Magnetization steps of spins 3/2 on an elongated pentagonal pyramid

All 11 sites have spin s = 3/2. H = Σ J Sᵢ·Sⱼ over 20 bonds:
J = 1 on the path 1–2–…–5, the path 6–7–…–10, 1–5, 1–6, 1–11, 2–7, 2–11, 3–8, 3–11, 4–9, 4–11, 5–10, 5–11, 6–10
Bound the lowest energy E(S) of each total spin. With M the total Sᶻ, which M are provably the ground state's in H − hM?

Bounds on E(S) are rounded outwards (lower ones down, upper ones up), and the largest ε is rounded up. Gaps, steps and percentages come from the printed numbers.

The polarized state has E(33/2) = 20×2.25 = 45. A magnon Σ uᵢS⁻ᵢ lowers this by ε if εuᵢ = Σⱼ J sⱼ(uᵢ − uⱼ). Here Σⱼ J sⱼ is 6 on {1…5}, 4.5 on {6…10} and 7.5 on {11}, which leads to ε(ε − 6)⁴(ε² − 12ε + 99/4)³ = 0. The largest ε is the top root of ε² − 12ε + 99/4, just under 9.3542 (3-fold). With each spin split into 2s spins 1/2, magnons are bosons whose hard cores and SᶻSᶻ repulsion (J > 0) only raise the energy, so E(33/2 − k) ≥ 45 − 9.3542k, and ε is the saturation field.

For S = 5/2, split H − M into solvable pieces, whose minima add up to a lower bound. S(A) sums the spins on the sites A, and a ⊗ b → c gives the sizes of two spins and of their sum. M′ is a piece's own M:
  0.1 S₆·S₇ − 0.2M′ is least at 3/2 ⊗ 3/2 → 1: 0.1×(−2.75) − 0.2×1 = −0.475; likewise S₆·S₁₀, S₇·S₈, S₈·S₉ and S₉·S₁₀
  0.1 S₁·S(2,5,6) is least at 3/2 ⊗ 9/2 → 3: 0.1×(−8.25) = −0.825; likewise S₂·S(1,3,7), S₃·S(2,4,8), S₄·S(3,5,9) and S₅·S(1,4,10)
  0.3 S₆·S(1,7,10) is least at 3/2 ⊗ 9/2 → 3: 0.3×(−8.25) = −2.475; likewise S₇·S(2,6,8), S₈·S(3,7,9), S₉·S(4,8,10) and S₁₀·S(5,6,9)
  0.25 S(1,2,11)² − 0.2M′ is least at spin 1/2: 0.25×0.75 − 0.2×(1/2) = 0.0875; likewise S(1,5,11)², S(2,3,11)², S(3,4,11)² and S(4,5,11)²
  0.3 S(1,7)·S(2,6) − 0.3M′ is least at 3 ⊗ 3 → 0: 0.3×(−12) − 0.3×0 = −3.6; likewise S(1,10)·S(5,6), S(2,8)·S(3,7), S(3,9)·S(4,8) and S(4,10)·S(5,9)
Bonds in several pieces get their full J: 0.5 + 0.3 + 2×0.1 = 1 on 1–2; 3×0.3 + 0.1 = 1 on 1–6, 6–7; 2×0.5 = 1 on 1–11 (and bonds equivalent by symmetry). The pieces' fields total 2×0.3 + 2×0.2 = 1 on 1…10; 5×0.2 = 1 on 11. Subtract the squares' s(s+1) terms, 14.0625. The sum is −5×0.475 − 5×0.825 − 5×2.475 + 5×0.0875 − 5×3.6 − 14.0625 = −50.5, so at M = S, E(S) ≥ −50.5 + S.

A moment bound minimizes ⟨H⟩ requiring only ⟨O†O⟩ ≥ 0 for spin polynomials O of a given degree (at degree 3, scalars and vectors on connected sites), and that S² acts as S(S+1) in the moments used. From degree 2 it also uses two facts about a sector's lowest state: ⟨[H, Sᵢ·Sⱼ×Sₖ]⟩ = 0, and ⟨[O, [H, O]]⟩ ≥ 0 for O = Σ c Sᵢ·Sⱼ. At S = 5/2 the sizes are 9 (<0.1 s), 189 (0.1 s) and 1282 (2 s) moments. Certified bounds on E(S), with the pieces retuned for each S:
S | multiplets | magnons ≥ | pieces ≥ | degree 1 ≥ | degree 2 ≥ | degree 3 ≥ | trial ≤
31/2 | 10 | 35.645 | 33.928 | 19.224 | 35.272 | 35.626 | 35.646
29/2 | 55 | 26.291 | 23.750 | 10.550 | 26.167 | 26.503 | 26.814
27/2 | 220 | 16.937 | 14.375 | 2.449 | 17.665 | 18.082 | 18.513
25/2 | 704 | 7.583 | 5.833 | −5.080 | 9.757 | 10.248 | 10.797
23/2 | 1892 | −1.771 | −2.500 | −12.037 | 2.441 | 2.988 | 3.610
21/2 | 4400 | −11.126 | −10.000 | −18.425 | −4.285 | −3.699 | −2.986
19/2 | 9020 | −20.480 | −16.667 | −24.244 | −10.421 | −9.814 | −9.040
17/2 | 16,500 | −29.834 | −23.125 | −29.496 | −15.967 | −15.356 | −14.534
15/2 | 27,148 | −39.188 | −28.750 | −34.179 | −20.922 | −20.321 | −19.467
13/2 | 40,348 | −48.542 | −33.750 | −38.296 | −25.285 | −24.706 | −23.837
11/2 | 54,220 | −57.897 | −38.750 | −41.847 | −29.052 | −28.502 | −27.647
9/2 | 65,680 | −67.251 | −42.500 | −44.831 | −32.222 | −31.697 | −30.895
7/2 | 71,060 | −76.605 | −45.834 | −47.249 | −34.798 | −34.280 | −33.586
5/2 | 67,232 | −85.959 | −48.000 | −49.100 | −36.784 | −36.248 | −35.714
3/2 | 52,844 | −95.313 | −48.750 | −50.384 | −38.174 | −37.605 | −37.326
1/2 | 29,150 | −104.668 | −48.750 | −51.097 | −38.936 | −38.333 | −37.858

Relative to the spectrum's width, about 45 + 37.858 = 82.858, the worst gaps to the trial energies are 81% for magnons (at S = 1/2), 15% for pieces (at S = 5/2), 20% for degree 1 (at S = 31/2), 1.8% for degree 2 (at S = 15/2) and 1.0% for degree 3 (at S = 13/2).

M = S is lowest wherever its trial energy − hS is below the lower bound − hS′ of every other spin S′. That proves these steps below saturation:
  M = 1/2 between h = 0 and −37.605 + 37.858 = 0.253
  M = 3/2 between h = −37.326 + 38.333 = 1.007 and −36.248 + 37.326 = 1.078
  M = 29/2 between h = 26.814 − 18.082 = 8.732 and 35.645 − 26.814 = 8.831
  M = 31/2 between h = 35.646 − 26.503 = 9.143 and 45 − 35.646 = 9.354
The widest of these, at 1/33 of the full M, spans 2.7% of the saturation field. The table leaves M = 5/2, 7/2, 9/2, 11/2, 13/2, 15/2, 17/2, 19/2, 21/2, 23/2, 25/2 and 27/2 undecided.